Rotational levels of ¹¹B²⁸Si⁺ up to J = 80

For the ³Σ⁻ state of ¹¹B²⁸Si⁺, with electron spin ignored, let ρ = r/(1.931 Å) > 0 be the scaled bond length and z = 1 − 1/ρ. At rotational quantum number J, in cm⁻¹,

H_J = 0.5722(−d²/dρ² + J(J + 1)/ρ²) + V, V = 217700z² − 269000z³ − 466000z⁴ − 280000z⁵ + 5600000z⁶.

The constant B = 0.5722 belongs to the reduced mass 7.9004 u. V was fitted to CCSD(T)/def2-TZVPP energies from 1.66 to 2.41 Å (rms error 5 cm⁻¹ about its unrounded minimum) and made to keep a single well outside that range; the rounded numbers define H_J.

Bound the lowest eigenvalue E(J) for J ≤ 80, and the rotational constant B₀ = 0.5722⟨1/ρ²⟩ of the J = 0 state. All claims are about this model, not about experiment.

Bounds, including the coefficients of linear ones, the range of B₀'s percentage change and any figure marked "at least", are rounded outwards (lower ones down, upper ones up). Gaps and percentages come from the printed numbers.

By Sturm's theorem V ≥ 133270(z − 0.00052)² − 0.1 for all z < 1. The right side is Kratzer's potential, 133270/ρ² − 266401.4/ρ + 133131.3. Its 1/ρ² term joins the centrifugal one, leaving a Coulomb problem at any J. With g = 133270/0.5722 = 232908.074 and n = ½ + √(g + (J + ½)²),

E(J) ≥ 133270·0.99948²·(1 − g/n²) − 0.1.

At J = 0, n = 483.105765 and E ≥ 275.4; at J = 80, n = 489.773261 and E ≥ 3868.1. The curve 131000z², also under V and with its own g = 228940.930, gives a lower bound β on the next level when n is raised by 1.

Trial functions ρ^p exp(−bρ) have rational moments. For J = 0 take p = 611.9 and b = 610, so that (1223.8 − k)⟨zᵏ⁺¹⟩ = (3.8 − 2k)⟨zᵏ⟩ + k⟨zᵏ⁻¹⟩ and ⟨z⟩ = 0.00311, ⟨z²⟩ = 0.000822366, ⟨z³⟩ = 4.948×10⁻⁶, ⟨z⁴⟩ = 2.01×10⁻⁶, ⟨z⁵⟩ = 9.30×10⁻⁹ and ⟨z⁶⟩ = 8.21×10⁻⁹. The kinetic energy is 0.5722·610²/1222.8 = 174.121 and ⟨V⟩ = 179.029 − 1.331 − 0.938 − 0.003 + 0.046. The sum ε, rounded up below, is an upper bound, and with the variance σ² Temple's lower bound is ε − σ²/(β − ε).

J | Kratzer's bound | p | b | ε | σ² | β | Temple's bound
0 | 275.4 | 611.9 | 610 | 350.93 | 243 | 817.6 | 350.40
20 | 514.3 | 612.6 | 610 | 589.67 | 240 | 1055.2 | 589.14
40 | 1203.4 | 609.6 | 605 | 1280.09 | 248 | 1740.6 | 1279.55
60 | 2328.8 | 603.85 | 596 | 2413.26 | 264 | 2859.7 | 2412.66
80 | 3868.1 | 596.4 | 584 | 3974.23 | 284 | 4389.9 | 3973.54

At J = 80 the gap between the bounds, relative to the rotational energy 3623, is 2.9% with Kratzer's curve (300 ms) and 0.019% with Temple's (70 ms, given β). Mixing in the powers ρ^(p−2) to ρ^(p+2) gives [3974.08227, 3974.08305], or 2.2×10⁻⁵% (3 ms, given β, p and b), and with ρ^(p−4) to ρ^(p+4) the gap is 5.5×10⁻⁸% (5 ms). Those nine functions give 350.809017 ≤ E(0) ≤ 350.809019, 589.544432 ≤ E(20) ≤ 589.544433, 1279.967033 ≤ E(40) ≤ 1279.967035, 2413.127022 ≤ E(60) ≤ 2413.127024 and 3974.082946 ≤ E(80) ≤ 3974.082948.

H_J is linear in λ = J(J + 1), so E is a minimum of linear functions and concave in λ. It lies above the chord from λ = 0 to 6480, and below the line given by the J = 0 trial function, whose ⟨1/ρ²⟩ is 1220²/(1223.8·1222.8). For all 81 values of J at once,

350.809 + 0.559147λ ≤ E(J) ≤ 350.93 + 0.569118λ.

At J = 40 (λ = 1640) this reads 1267.81008 ≤ E ≤ 1284.28352. The chord loses 12 there, against 77 for Kratzer's curve.

B₀ is the slope at λ = 0, so it lies between the slopes of the chords on either side. The operator is just as well defined for the unphysical λ = ±¼. Thirteen functions give E ≥ 350.666753937 at λ = −¼, E ≤ 350.809018137 at 0 and E ≥ 350.951282145 at ¼, so 0.56905603 ≤ B₀ ≤ 0.56905680. Zero-point motion thus changes the rotational constant of ¹¹B²⁸Si⁺ by −0.5495% to −0.5493%. Dunham's first-order estimate, with ω = 2√(0.5722·217700) and a₁ = −269000/217700 − 2, is B + 3B²(1 + a₁)/ω = 0.5690891, too high by at least 3.2×10⁻⁵.

Concavity also makes the rigid rotor E(0) + B₀λ an upper bound. Its certified excess, beside the usual centrifugal estimate (0.5722²/217700)λ², is:

J | excess | estimate
20 | [0.26811, 0.26845] | 0.26530
40 | [4.0938, 4.0952] | 4.0451
60 | [20.4270, 20.4299] | 20.146
80 | [64.2091, 64.2142] | 63.15

At J = 80 the estimate is too low by at least 1.0.

Gaps and ratios use the printed bounds unless stated. Intermediate decimals and uncertified values are each rounded from full precision.